Certifying the spin gap of an open chain of 7 sites in the extended Hubbard model

The seven sites have one orbital each, and the six bonds are 1–2–…–7. The Hamiltonian is H = −t Σ hᵢⱼ + U Σ nᵢ↑nᵢ↓ + V Σ (nᵢ − 1)(nⱼ − 1), where hᵢⱼ = Σσ (c†ᵢσ cⱼσ + h.c.) hops along a bond. Here t = 1, U = 8 and V = 3 on the bonds, so energies are in units of t.

For five electrons in this finite lattice model, E(S) is the lowest energy with total spin S. Which spin lies lowest, and by how much?

Bounds are rounded outwards (lower ones down, upper ones up). Gaps and percentages come from the rounded numbers.

The one-electron levels are ±1.848, ±1.414, ±0.765 and 0, so five free electrons leave an open shell, with one in the orbital at −0.765. Site by site, the frontier orbital is (0.46, 0.35, −0.19, −0.50, −0.19, 0.35, 0.46) at −0.765.

S | multiplets | free electrons | E(S) ≤ (numerical eigenvector)
1/2 | 490 | −7.29 | −5.044
3/2 | 224 | −5.88 | −4.323
5/2 | 21 | −3.26 | −3.140

The trial states suggest Δ = E(3/2) − E(1/2) ≈ 0.721, but a positive lower bound on Δ needs a lower bound on E(3/2) above −5.044. We minimize ⟨H⟩ over moments for which ⟨A†B⟩ is a positive semidefinite matrix, and verify the dual solution in interval arithmetic. The sector enters as ⟨A†Z⟩ = 0 for Z = Σnᵢ − 5 and the total Sᶻ − S and S⁺, which annihilate a multiplet's top state. Operators that lead to an impossible sector are set to annihilate the state. Moments are averaged over the symmetry (1↔7, 2↔6, 3↔5). Rung 0 draws A and B from 1, cᵢσ, nᵢ, nᵢ↑nᵢ↓, cᵢ↑cᵢ↓ and the spins Sᵢ, and each later rung adds a family, all together with adjoints, spin-rotated images and i ↔ j.

rung | added | moments | seconds | E(1/2) ≥ | E(3/2) ≥ | Δ ≥ | Δ ≤
0 | – | 159 and 159 | 0.08 | −9.139 | −7.826 | −2.782 | 4.816
1 | nᵢ↓cᵢ↑ on the 7 sites | 225 and 225 | 0.1 | −8.030 | −7.143 | −2.099 | 3.707
2 | c†c and cc on all 21 pairs (the D, Q and G conditions) | 1089 and 1089 | 3.9 | −5.705 | −4.780 | 0.264 | 1.382
3 | Sᶻᵢcⱼ↑ + S⁻ᵢcⱼ↓ on the 6 bonds | 1209 and 1209 | 5.7 | −5.705 | −4.780 | 0.264 | 1.382
4 | nᵢcⱼ↑ on the 6 bonds | 1424 and 1424 | 7.6 | −5.472 | −4.607 | 0.437 | 1.149
5 | c†ⱼ↓cᵢ↑cᵢ↓ on the 6 bonds | 1714 and 1714 | 9.7 | −5.333 | −4.536 | 0.508 | 1.010
6 | Sᶻᵢcₖ↑ + S⁻ᵢcₖ↓ on the 5 pairs i, k two bonds apart | 2009 and 2009 | 12 | −5.313 | −4.518 | 0.526 | 0.990

Rung 2 is the first to prove Δ > 0, and the last bracket is 64% as wide as the expected gap. For the other spins, a certified diagonalization gives E(5/2) ≥ −3.141. So the ground state is a doublet, and these bounds put every other spin at least 0.526 higher. Here the sectors are small enough for verified Cholesky factorizations of H − E. With the numerical eigenvectors they give −5.0444 ≤ E(1/2) ≤ −5.0443 and −4.3239 ≤ E(3/2) ≤ −4.3238, so 0.7204 ≤ Δ ≤ 0.7206. The differences of each rung's two lower bounds, 0.887, 0.925, 0.925, 0.865, 0.797 and 0.795 from rung 1 on, are only estimates. At rung 6, a rotation-invariant mixture with only ⟨S²⟩ ≥ 15/4 has 898 moments and gives E(3/2) ≥ −4.971, a loss of 0.453. Keeping Sᶻ = 3/2 but dropping the condition on S⁺ gives −4.519, a loss of 0.001.

Some uncertified moments at rung 6, beside the symmetry-averaged trial states', are:

moment | S = 1/2, optimum | S = 1/2, trial | S = 3/2, optimum | S = 3/2, trial
⟨Sᶻ₁⟩ | 0.139 | 0.149 | 0.311 | 0.331
⟨Sᶻ₂⟩ | 0.046 | 0.038 | 0.180 | 0.175
⟨Sᶻ₃⟩ | −0.008 | −0.052 | 0.190 | 0.195
⟨Sᶻ₄⟩ | 0.145 | 0.230 | 0.138 | 0.099
⟨h₁₂⟩ | 1.046 | 1.142 | 0.782 | 0.824
⟨h₂₃⟩ | 1.012 | 1.097 | 0.788 | 0.831
⟨h₃₄⟩ | 0.876 | 0.833 | 0.825 | 0.868
electrons per orbital at −1.848 | 1.754 | 1.775 | 1.635 | 1.708
electrons per orbital at −1.414 | 1.658 | 1.744 | 1.089 | 1.075
electrons per orbital at −0.765 | 0.940 | 0.975 | 0.962 | 0.976
electrons per orbital at 0.000 | 0.296 | 0.220 | 0.881 | 0.916
electrons per orbital at 0.765 | 0.161 | 0.139 | 0.224 | 0.185

For other values of V the first rungs give these lower bounds on Δ.

V | E(1/2) ≤ | E(3/2) ≤ | difference | rung 1 | rung 2 | rung 3 | rung 4 | rung 5 | rung 6
0 | −4.368 | −3.957 | 0.411 | −0.484 | 0.410 | 0.410 | 0.410 | 0.410 | 0.410
1 | −4.457 | −3.991 | 0.466 | −1.100 | 0.385 | 0.385 | 0.413 | 0.428 | 0.432
2 | −4.661 | −4.104 | 0.557 | −1.648 | 0.304 | 0.304 | 0.417 | 0.456 | 0.467
4 | −5.802 | −4.736 | 1.066 | −2.540 | 0.441 | 0.441 | 0.579 | 0.667 | 0.691
8 | −17.216 | −10.081 | 7.135 | −0.396 | 6.255 | 6.258 | 6.487 | 6.576 | 6.626